Local energies for the three-state quantum Potts model on a graph of five sites and seven bonds

The bonds ⟨ij⟩ are 1–2, 1–3, 2–3, 2–4, 2–5, 3–4, 3–5. Each site has one of three colours. A bond with equal colours has energy J, and each change of one site's colour has amplitude −h. Enclose the lowest eigenvalue E₀ for
  (a) J = 2 on 2–3 and 6 elsewhere; h = 1 on sites 2, 3 and 2 elsewhere
  (b) J = 4 on 2–3 and 3 elsewhere; h = 2

Bounds are rounded outwards (lower ones down, upper ones up). Percentages come from the rounded numbers as printed.

(a) No off-diagonal element is positive, so by Perron–Frobenius some ground state is nonnegative and has every symmetry. Up to the site permutations (1 4 5), (1 4) and (2 3), and renaming the colours, the amplitudes (with their weights) are ψ₁ on AAAAA (3), ψ₂ on AAAAB (18), ψ₃ on AAABB (18), ψ₄ on AAABC (18), ψ₅ on AABAA (12), ψ₆ on AABAB (36), ψ₇ on AABAC (36), ψ₈ on AABBC (36), ψ₉ on AABCC (36), ψ₁₀ on ABBAA (6), ψ₁₁ on ABBAC (18), ψ₁₂ on ABCAA (6). The weight w counts the configurations that share an amplitude. H is symmetric for the squared norm Σ wψ², and ⟨H⟩ = Σ wψ(Hψ)/Σ wψ². On the amplitudes, H acts as
  (Hψ)₁ = 38ψ₁ − 12ψ₂ − 4ψ₅
  (Hψ)₂ = −2ψ₁ + 24ψ₂ − 4ψ₃ − 4ψ₄ − 2ψ₆ − 2ψ₇
  (Hψ)₃ = −4ψ₂ + 14ψ₃ − 4ψ₄ − 2ψ₆ − 2ψ₉ − 2ψ₁₀ − 2ψ₁₁
  (Hψ)₄ = −4ψ₂ − 4ψ₃ + 14ψ₄ − 4ψ₈ − 4ψ₁₁
  (Hψ)₅ = −ψ₁ + 17ψ₅ − 6ψ₆ − 6ψ₇ − ψ₁₀ − ψ₁₂
  (Hψ)₆ = −ψ₂ − ψ₃ − 2ψ₅ + 14ψ₆ − 3ψ₇ − 4ψ₈ − ψ₉
  (Hψ)₇ = −ψ₂ − 2ψ₅ − 3ψ₆ + 12ψ₇ − 4ψ₈ − 5ψ₉ − ψ₁₁
  (Hψ)₈ = −2ψ₄ − 4ψ₆ − 4ψ₇ + 10ψ₈ − 4ψ₉
  (Hψ)₉ = −ψ₃ − ψ₆ − 5ψ₇ − 4ψ₈ + 4ψ₉ − ψ₁₁ − 2ψ₁₂
  (Hψ)₁₀ = −6ψ₃ − 2ψ₅ + 2ψ₁₀ − 6ψ₁₁ − 2ψ₁₂
  (Hψ)₁₁ = −2ψ₃ − 4ψ₄ − 2ψ₇ − 2ψ₉ − 2ψ₁₀ − 2ψ₁₁
  (Hψ)₁₂ = −2ψ₅ − 12ψ₉ − 2ψ₁₀
The row sums are 22, 10, −2, −2, 2, 2, −4, −4, −10, −14, −14, −16, so E₀ ≥ −16 (Gershgorin).

For any positive ψ, the lowest level is a weighted average of the entry-by-entry ratios Hψ/ψ, as the overlap of ψ with that nonnegative ground state shows. So the least ratio is a lower bound (Barta), while ⟨H⟩ is an upper bound. ψ = (1, 1, 2, 2, 2, 2, 2, 2, 3, 6, 5, 6) gives Hψ = (18, −2, −16, −12, −3, 4, −15, −12, −27, −46, −44, −52), with ratios of about 18, −2, −8, −6, −1.5, 2, −7.5, −6, −9, −7.67, −8.8, −8.67. The least gives E₀ ≥ −9, and ⟨H⟩ = (54 − 36 − 576 − 432 − 72 + 288 − 1080 − 864 − 2916 − 1656 − 3960 − 1872)/(3 + 18 + 72 + 72 + 48 + 144 + 144 + 144 + 324 + 216 + 450 + 216) = −4374/617 ≤ −7.0891.

ψ = (2, 3, 6, 6, 4, 3, 5, 5, 9, 18, 16, 19) gives Hψ = (24, 4, −44, −36, −19, −19, −41, −30, −72, −142, −132, −152), with ratios of about 12, 1.33, −7.33, −6, −4.75, −6.33, −8.2, −6, −8, −7.89, −8.25, −8. The least gives E₀ ≥ −33/4 = −8.25, and ⟨H⟩ = (144 + 216 − 4752 − 3888 − 912 − 2052 − 7380 − 5400 − 23328 − 15336 − 38016 − 17328)/(12 + 162 + 648 + 648 + 192 + 324 + 900 + 900 + 2916 + 1944 + 4608 + 2166) = −9836/1285 ≤ −7.6544.

Hence −8.25 ≤ E₀ ≤ −7.6544, a gap of 7.8% of the trial energy's depth below the best unsymmetrized configuration (at 0). Numerically (uncertified) E₀ ≈ −7.7438, so the lower bound has 85% of the slack.

(b) Now
  (Hψ)₁ = 22ψ₁ − 12ψ₂ − 8ψ₅
  (Hψ)₂ = −2ψ₁ + 14ψ₂ − 4ψ₃ − 4ψ₄ − 4ψ₆ − 4ψ₇
  (Hψ)₃ = −4ψ₂ + 10ψ₃ − 4ψ₄ − 4ψ₆ − 4ψ₉ − 2ψ₁₀ − 2ψ₁₁
  (Hψ)₄ = −4ψ₂ − 4ψ₃ + 10ψ₄ − 8ψ₈ − 4ψ₁₁
  (Hψ)₅ = −2ψ₁ + 7ψ₅ − 6ψ₆ − 6ψ₇ − 2ψ₁₀ − 2ψ₁₂
  (Hψ)₆ = −2ψ₂ − 2ψ₃ − 2ψ₅ + 5ψ₆ − 4ψ₇ − 4ψ₈ − 2ψ₉
  (Hψ)₇ = −2ψ₂ − 2ψ₅ − 4ψ₆ + 6ψ₇ − 4ψ₈ − 6ψ₉ − 2ψ₁₁
  (Hψ)₈ = −4ψ₄ − 4ψ₆ − 4ψ₇ + 2ψ₈ − 4ψ₉
  (Hψ)₉ = −2ψ₃ − 2ψ₆ − 6ψ₇ − 4ψ₈ + ψ₉ − 2ψ₁₁ − 2ψ₁₂
  (Hψ)₁₀ = −6ψ₃ − 4ψ₅ + 4ψ₁₀ − 6ψ₁₁ − 4ψ₁₂
  (Hψ)₁₁ = −2ψ₃ − 4ψ₄ − 4ψ₇ − 4ψ₉ − 2ψ₁₀
  (Hψ)₁₂ = −4ψ₅ − 12ψ₉ − 4ψ₁₀
The row sums are 2, −4, −10, −10, −11, −11, −14, −14, −17, −16, −16, −20, so E₀ ≥ −20.

ψ = (2, 2, 3, 3, 3, 3, 4, 4, 5, 4, 4, 6) gives Hψ = (−4, −28, −38, −38, −45, −43, −52, −52, −67, −62, −62, −88), with ratios of about −2, −14, −12.67, −12.67, −15, −14.33, −13, −13, −13.4, −15.5, −15.5, −14.67. The least gives E₀ ≥ −31/2 = −15.5, and ⟨H⟩ = (−24 − 1008 − 2052 − 2052 − 1620 − 4644 − 7488 − 7488 − 12060 − 1488 − 4464 − 3168)/(12 + 72 + 162 + 162 + 108 + 324 + 576 + 576 + 900 + 96 + 288 + 216) = −1321/97 ≤ −13.6185.

ψ = (5, 6, 9, 9, 10, 9, 11, 11, 14, 14, 13, 19) gives Hψ = (−42, −78, −116, −110, −126, −121, −156, −150, −196, −192, −182, −264), with ratios of about −8.4, −13, −12.89, −12.22, −12.6, −13.44, −14.18, −13.64, −14, −13.71, −14, −13.89. The least gives E₀ ≥ −156/11 ≥ −14.1819, and ⟨H⟩ = (−630 − 8424 − 18792 − 17820 − 15120 − 39204 − 61776 − 59400 − 98784 − 16128 − 42588 − 30096)/(75 + 648 + 1458 + 1458 + 1200 + 2916 + 4356 + 4356 + 7056 + 1176 + 3042 + 2166) ≤ −13.6677.

Hence −14.1819 ≤ E₀ ≤ −13.6677, a gap of 3.8% of the trial energy's depth below the best unsymmetrized configuration (at 0). Numerically E₀ ≈ −13.6863, so the lower bound has 96% of the slack.